Temple and Lehmann bounds for a Green–Sellin–Zachor potential in the d wave

In the continuum in three dimensions, H = −½∇² + V(r) in atomic units, with V(r) = −(1 + 5/(1 + 0.5(e^(2r) − 1)))/r. Bound the lowest level E with ℓ = 2, using N-term polynomials in r times r³ e^(−0.35r) or in r² times r³ e^(−0.015r²) as reduced radial functions. Errors are relative to the binding energy.

Bounds are rounded outwards (lower ones down, upper ones up), and Temple's parameter ρ is rounded down. Errors and the gap come from the printed numbers.

Temple's bound, E ≥ ⟨H⟩ − σ²/(ρ − ⟨H⟩) with σ² = ⟨H²⟩ − ⟨H⟩², follows from (H − E)(H − ρ) ≥ 0. It needs a ρ above ⟨H⟩ and no higher than the rest of this sector's spectrum. Interval arithmetic shows V + 3/r² ≥ −0.02808 + 0.0038629888/sinh²(0.076r) − 0.0895225128 sech²(0.076r). That Pöschl–Teller potential, a constant plus ½[α²s(s − 1)/sinh²(αr) − α²b(b + 1) sech²(αr)] with α = 0.076, s = 1.76 and b = 5.09, adds ½[−α²(b − s − 2n)²] to that constant for n nodes. It therefore has its second level at −0.02808 + ½[−(0.076·1.33)²] ≈ −0.03319, so take ρ = −0.034. For reference, node counting gives −0.0558911 < E < −0.0558910. The tables give the N-term Ritz upper bound, that state's variance and Temple bound, and Lehmann's lower bound. Brackets give errors from the middle of the node count's interval.

For u = r³ e^(−0.35r), Hu/u = 0.05/r − 0.06125 − 5/(r(0.5 + 0.5e^(2r))). ⟨1/r⟩ = 7/60 ≈ 0.116667 and ⟨1/(r(0.5 + 0.5e^(2r)))⟩ ≈ 0.0000685640, so ⟨H⟩ ≈ −0.0557595. The square is 0.0025/r² − 0.006125/r + 0.0037515625 − 0.5/(r²(0.5 + 0.5e^(2r))) + 0.6125/(r(0.5 + 0.5e^(2r))) + 25/(r²(0.5 + 0.5e^(2r))²), so ⟨H²⟩ ≈ 0.00004083 − 0.00071458 + 0.00375156 − 0.00001810 + 0.00004200 + 0.00009038 ≈ 0.00319209 and σ² ≈ 0.00008297. Temple subtracts 0.00008297/0.02176 ≈ 0.003813.
With u normalized and ru added, the matrices of 1, H and H² are S ≈ [[1, 10], [10, 114.286]], H ≈ [[−0.0557595, −0.563272], [−0.563272, −6.00202]] and G ≈ [[0.00319209, 0.0318611], [0.0318611, 0.335077]]. From the unrounded entries, Ritz's equation is λ² + 0.07763606λ + 0.001217570 ≈ 0. Lehmann's bound, the best Temple bound in the span, is the root below ρ of det(G − ρH − λ(H − ρS)), here λ² + 0.02145383λ − 0.002178924 ≈ 0.
N | Ritz | its σ² | its Temple bound | Lehmann
1 | −0.05575 (0.25%) | 0.0000830 | −0.0596 (6.6%) | −0.0596 (6.6%)
2 | −0.055825 (0.12%) | 0.0000703 | −0.0591 (5.7%) | −0.0587 (5.0%)
3 | −0.055836 (0.098%) | 0.0000702 | −0.0591 (5.7%) | −0.0578 (3.4%)
4 | −0.055844 (0.084%) | 0.0000689 | −0.0590 (5.6%) | −0.0578 (3.4%)
6 | −0.055858 (0.059%) | 0.0000618 | −0.0587 (5.0%) | −0.0575 (2.9%)
8 | −0.055869 (0.039%) | 0.0000508 | −0.0582 (4.1%) | −0.0572 (2.3%)
At N = 8 (2.5 s), the Ritz state's innermost 1% of probability carries 98% of σ², and its outermost 1% carries under 1%. The node count's ρ = −0.0315 would take Lehmann's bound to −0.055977 (0.15%).

For u = r³ e^(−0.015r²), Hu/u = −1/r + 0.105 − 0.00045r² − 5/(r(0.5 + 0.5e^(2r))). ⟨1/r⟩ = 8√3/(75√π) ≈ 0.1042352, ⟨r²⟩ = 350/3 ≈ 116.6667 and ⟨1/(r(0.5 + 0.5e^(2r)))⟩ ≈ 7.794496×10⁻⁶, so ⟨H⟩ ≈ −0.0517742. The square is 1/r² − 0.21/r + 0.011025 + 0.0009r − 0.0000945r² + 0.0000002025r⁴ + 10/(r²(0.5 + 0.5e^(2r))) − 1.05/(r(0.5 + 0.5e^(2r))) + 0.0045r/(0.5 + 0.5e^(2r)) + 25/(r²(0.5 + 0.5e^(2r))²), so ⟨H²⟩ ≈ 0.0120000 − 0.0218894 + 0.0110250 + 0.0093812 − 0.0110250 + 0.0035438 + 0.0000332 − 0.0000082 + 0.0000003 + 0.0000050 ≈ 0.0030659 and σ² ≈ 0.0003853. Temple subtracts 0.0003853/0.01777 ≈ 0.02168.
Adding r²u gives S ≈ [[1, 116.667], [116.667, 17500]], H ≈ [[−0.0517742, −6.04886], [−6.04886, −762.724]] and G ≈ [[0.00306587, 0.343716], [0.343716, 42.9528]]. From the unrounded entries, Ritz's equation is λ² + 0.0661812λ + 0.000745891 ≈ 0. Lehmann's is λ² + 0.0394441λ − 0.00233431 ≈ 0.
N | Ritz | its σ² | its Temple bound | Lehmann
1 | −0.0517 (7.5%) | 0.000385 | −0.0735 (32%) | −0.0735 (32%)
2 | −0.0517 (7.5%) | 0.000384 | −0.0734 (31%) | −0.0720 (29%)
3 | −0.0545 (2.5%) | 0.000260 | −0.0672 (20%) | −0.0629 (13%)
4 | −0.0545 (2.5%) | 0.000265 | −0.0675 (21%) | −0.0626 (12%)
6 | −0.05523 (1.2%) | 0.0002203 | −0.0657 (18%) | −0.0603 (7.9%)
8 | −0.05548 (0.74%) | 0.000195 | −0.0646 (16%) | −0.0593 (6.1%)
At N = 8 (2.6 s), the Ritz state's innermost 1% of probability carries 78% of σ², and its outermost 1% carries 2%.

With ρ = −0.034, the tables give at best −0.0572 ≤ E ≤ −0.055869, a gap of 2.4%.